Ground-state bootstrap of a Fermi–Pasta–Ulam–Tsingou chain with fixed ends

On the whole of ℝ⁴, with ħ = 1, H = 0.5p_x² + 0.5p_y² + 0.25p_z² + 0.5p_w² + V and
  V = −0.5[x² + (y − x)² + (z − y)² + (w − z)² + w²] + [x⁴ + (y − x)⁴ + (z − y)⁴ + (w − z)⁴ + w⁴].
Bound the ground energy E₀ on both sides.

Bounds, including derived ones, are rounded outwards (lower ones down, upper ones up). Widths and growth factors come from the printed numbers.

Expanded, V = 2x⁴ − 4x³y + 6x²y² − 4xy³ + 2y⁴ − 4y³z + 6y²z² − 4yz³ + 2z⁴ − 4z³w + 6z²w² − 4zw³ + 2w⁴ − x² + xy − y² + yz − z² + zw − w². The ground state is invariant under (x, y, z, w) → (−x, −y, −z, −w). The partial derivatives of V are
  V_x = 8x³ − 12x²y + 12xy² − 4y³ − 2x + y
  V_y = −4x³ + 12x²y − 12xy² + 8y³ − 12y²z + 12yz² − 4z³ + x − 2y + z
  V_z = −4y³ + 12y²z − 12yz² + 8z³ − 12z²w + 12zw² − 4w³ + y − 2z + w
  V_w = −4z³ + 12z²w − 12zw² + 8w³ + z − 2w
Stationarity, ⟨[H, O]⟩ = 0, gives
  O = xp_x: ⟨p_x²⟩ = 8⟨x⁴⟩ − 12⟨x³y⟩ + 12⟨x²y²⟩ − 4⟨xy³⟩ − 2⟨x²⟩ + ⟨xy⟩
  O = yp_y: ⟨p_y²⟩ = −4⟨x³y⟩ + 12⟨x²y²⟩ − 12⟨xy³⟩ + 8⟨y⁴⟩ − 12⟨y³z⟩ + 12⟨y²z²⟩ − 4⟨yz³⟩ + ⟨xy⟩ − 2⟨y²⟩ + ⟨yz⟩
  O = zp_z: ⟨p_z²⟩ = −8⟨y³z⟩ + 24⟨y²z²⟩ − 24⟨yz³⟩ + 16⟨z⁴⟩ − 24⟨z³w⟩ + 24⟨z²w²⟩ − 8⟨zw³⟩ + 2⟨yz⟩ − 4⟨z²⟩ + 2⟨zw⟩
  O = wp_w: ⟨p_w²⟩ = −4⟨z³w⟩ + 12⟨z²w²⟩ − 12⟨zw³⟩ + 8⟨w⁴⟩ + ⟨zw⟩ − 2⟨w²⟩
  O = xp_y − yp_x: −4⟨x⁴⟩ + 4⟨x³y⟩ − 4⟨xy³⟩ − 12⟨xy²z⟩ + 12⟨xyz²⟩ − 4⟨xz³⟩ + 4⟨y⁴⟩ + ⟨x²⟩ + ⟨xz⟩ − ⟨y²⟩ = 0
  O = 0.5xp_z − zp_x: −8⟨x³z⟩ + 12⟨x²yz⟩ − 2⟨xy³⟩ − 6⟨xy²z⟩ − 6⟨xyz²⟩ + 4⟨xz³⟩ − 6⟨xz²w⟩ + 6⟨xzw²⟩ − 2⟨xw³⟩ + 4⟨y³z⟩ + 0.5⟨xy⟩ + ⟨xz⟩ + 0.5⟨xw⟩ − ⟨yz⟩ = 0
So E₀ = ⟨ε⟩, with ε = 6x⁴ − 12x³y + 18x²y² − 12xy³ + 6y⁴ − 12y³z + 18y²z² − 12yz³ + 6z⁴ − 12z³w + 18z²w² − 12zw³ + 6w⁴ − 2x² + 2xy − 2y² + 2yz − 2z² + 2zw − 2w².

Every state has ⟨O†O⟩ ≥ 0, and the ground state also has ⟨O†[H, O]⟩ ≥ 0, as O cannot lower its energy. For O = ∂_x + W, with a polynomial W, these are ⟨P⟩ ≥ 0 and ⟨N⟩ ≥ 0, where
  P = xV_x + W² − W_x, N = ½V_xx − 2WV_x + 0.5W_x² + 0.5W_y² + 0.25W_z² + 0.5W_w², and likewise in the other variables, with their own ⟨p²⟩ from above as the first term of P.

From below:
  O = ∂_x + 1.4x − 0.5y − 0.1z: P₁ = 8x⁴ − 12x³y + 12x²y² − 4xy³ − 0.04x² − 0.4xy − 0.28xz + 0.25y² + 0.1yz + 0.01z² − 1.4
  O = ∂_y − 0.5x + 1.4y − 0.6z − 0.1w: P₂ = −4x³y + 12x²y² − 12xy³ + 8y⁴ − 12y³z + 12y²z² − 4yz³ + 0.25x² − 0.4xy + 0.6xz + 0.1xw − 0.04y² − 0.68yz − 0.28yw + 0.36z² + 0.12zw + 0.01w² − 1.4
  O = ∂_z − 0.1x − 0.6y + 1.7z − 0.5w: P₃ = −8y³z + 24y²z² − 24yz³ + 16z⁴ − 24z³w + 24z²w² − 8zw³ + 0.01x² + 0.12xy − 0.34xz + 0.1xw + 0.36y² − 0.04yz + 0.6yw − 1.11z² + 0.3zw + 0.25w² − 1.7
  O = ∂_w − 0.1y − 0.5z + 1.3w: P₄ = −4z³w + 12z²w² − 12zw³ + 8w⁴ + 0.01y² + 0.1yz − 0.26yw + 0.25z² − 0.3zw − 0.31w² − 1.3
  ε − 0.5P₁ − 0.5P₂ − 0.25P₃ − 0.5P₄ = 2x⁴ − 4x³y + 6x²y² − 4xy³ + 2y⁴ − 4y³z + 6y²z² − 4yz³ + 2z⁴ − 4z³w + 6z²w² − 4zw³ + 2w⁴ − 2.1075x² + 2.37xy − 0.075xz − 0.075xw − 2.2y² + 2.25yz + 0.12yw − 2.0325z² + 2.015zw − 1.9125w² + 2.475
This is 1.2 plus a sum of squares, whose exact Gram matrix has size 11.
Hence E₀ ≥ 1.2.

From above:
  O = ∂_x + 4x − 0.2y − 0.1z − 0.1w: N₅ = −64x⁴ + 99.2x³y + 1.6x³z + 1.6x³w − 100.8x²y² − 2.4x²yz − 2.4x²yw + 36.8xy³ + 2.4xy²z + 2.4xy²w − 1.6y⁴ − 0.8y³z − 0.8y³w + 28x² − 20.8xy − 0.4xz − 0.4xw + 6.4y² + 0.2yz + 0.2yw + 7.0275
  O = ∂_y − 0.2x + 4y − 0.1z − 0.2w: N₆ = −1.6x⁴ + 36.8x³y − 0.8x³z − 1.6x³w − 100.8x²y² + 2.4x²yz + 4.8x²yw + 99.2xy³ − 7.2xy²z − 4.8xy²w + 4.8xyz² − 1.6xz³ − 64y⁴ + 97.6y³z + 3.2y³w − 98.4y²z² − 4.8y²zw + 34.4yz³ + 4.8yz²w − 0.8z⁴ − 1.6z³w + 6.4x² − 20.8xy + 0.6xz + 0.4xw + 28y² − 20.4yz − 0.8yw + 6.2z² + 0.4zw + 7.0425
  O = ∂_z − 0.1x − 0.1y + 5.6z − 0.3w: N₇ = −0.8xy³ + 2.4xy²z − 2.4xyz² + 1.6xz³ − 2.4xz²w + 2.4xzw² − 0.8xw³ − 0.8y⁴ + 47.2y³z − 2.4y³w − 136.8y²z² + 7.2y²zw + 136yz³ − 9.6yz²w + 2.4yzw² − 0.8yw³ − 89.6z⁴ + 139.2z³w − 141.6z²w² + 52zw³ − 2.4w⁴ + 0.2xy − 0.4xz + 0.2xw + 6.2y² − 23.6yz + 0.8yw + 34.4z² − 24.4zw + 6.6w² + 6.895
  O = ∂_w − 0.1x − 0.2y − 0.3z + 3.9w: N₈ = −0.8xz³ + 2.4xz²w − 2.4xzw² + 1.6xw³ − 1.6yz³ + 4.8yz²w − 4.8yzw² + 3.2yw³ − 2.4z⁴ + 38.4z³w − 100.8z²w² + 98.4zw³ − 62.4w⁴ + 0.2xz − 0.4xw + 0.4yz − 0.8yw + 6.6z² − 21zw + 27.6w² + 6.6525
  −ε − 0.12N₅ − 0.13N₆ − 0.09N₇ − 0.13N₈ = 1.888x⁴ − 4.688x³y − 0.088x³z + 0.016x³w + 7.2x²y² − 0.024x²yz − 0.336x²yw − 5.24xy³ + 0.432xy²z + 0.336xy²w − 0.408xyz² + 0.168xz³ − 0.096xz²w + 0.096xzw² − 0.136xw³ + 2.584y⁴ − 4.84y³z − 0.104y³w + 7.104y²z² − 0.024y²zw − 4.504yz³ − 0.384yz²w + 0.408yzw² − 0.344yw³ + 2.48z⁴ − 5.312z³w + 7.848z²w² − 5.472zw³ + 2.328w⁴ − 2.192x² + 3.182xy − 0.02xz + 0.03xw − 2.966y² + 2.7yz + 0.112yw − 2.76z² + 2.874zw − 2.182w² − 3.2442
This is −5 plus a sum of squares, whose exact Gram matrix has size 11.
Hence E₀ ≤ 5.

Give weight 1 to x, y, z and w and weight 2 to each momentum. Both conditions, for all O up to a total weight, and stationarity, for products of two such O, form a semidefinite program in the moments. Its least and greatest ⟨H⟩ bound E₀, and its duals are checked exactly. The width between the bounds is relative to the zero-point energy, E₀ − min V ≈ 2.84.

constraints | free moments | lower | upper | width | seconds
⟨V⟩ with position moments only | 45 | −0.3126 | none | — | 0.04
weight 2, without ⟨O†[H, O]⟩ ≥ 0 | 39 | 1.26 | none | — | 0.09
weight 2 (19 operators) | 39 | 1.26 | 4.25 | 1.1 | 0.1
weight 3 (55 operators) | 143 | 2.552 | 2.74 | 0.066 | 3

Trial states give E₀ ≤ 2.94 (Hartree product) and E₀ ≤ 2.568 (15 oscillator states a variable). The bootstrap's upper bound passes the first at weight 3.

With constraints left out at weight 3, each bound's distance from the opposite end of the best interval, [2.552, 2.568], grows by the factor in brackets:

restriction | lower | upper
no O above weight 2 mixes variables | 2.03 (×34) | 3.46 (×4.8)
no O above weight 2 mixes three variables | 2.550 (×1.1) | 2.74 (×1.0)
⟨O†[H, O]⟩ ≥ 0 only to weight 2, stationarity kept | 1.26 (×82) | 4.25 (×9.0)
⟨O†O⟩ only to weight 2 | 1.26 (×82) | 4.25 (×9.0)
no O of weight 3 acts on y | 2.08 (×31) | 3.44 (×4.7)

The same constraints bound other means. The further columns are uncertified.

mean of | certified at weight 3 | a loose optimum at weight 2, without ⟨O†[H, O]⟩ ≥ 0 | Hartree product state
x² | [0.264, 0.304] | 0.4371 | 0.22
y² | [0.282, 0.341] | 0.51 | 0.19
z² | [0.215, 0.266] | 0.42 | 0.14
w² | [0.263, 0.304] | 0.44 | 0.23
xy | [0.093, 0.134] | 0.19 | 0 within 10⁻⁴
zw | [0.074, 0.113] | 0.17 | 0 within 10⁻⁴
yw | [0.029, 0.074] | 0.10 | 0 within 10⁻⁴
x⁴ | [0.204, 0.240] | 0.1963 | 0.13
p_x² | [1.064, 1.149] | 0.69 | 1.15

The loose optimum has ⟨x⁴⟩/⟨x²⟩² = 1.03, while the true ratio is in [2.2, 3.5]. The covariance of x and y is in [0.093, 0.134], so they are correlated. The variance of z is at least 0.215, so the dipole sum rule makes its polarizability at least 8 × 0.215² ≥ 0.369.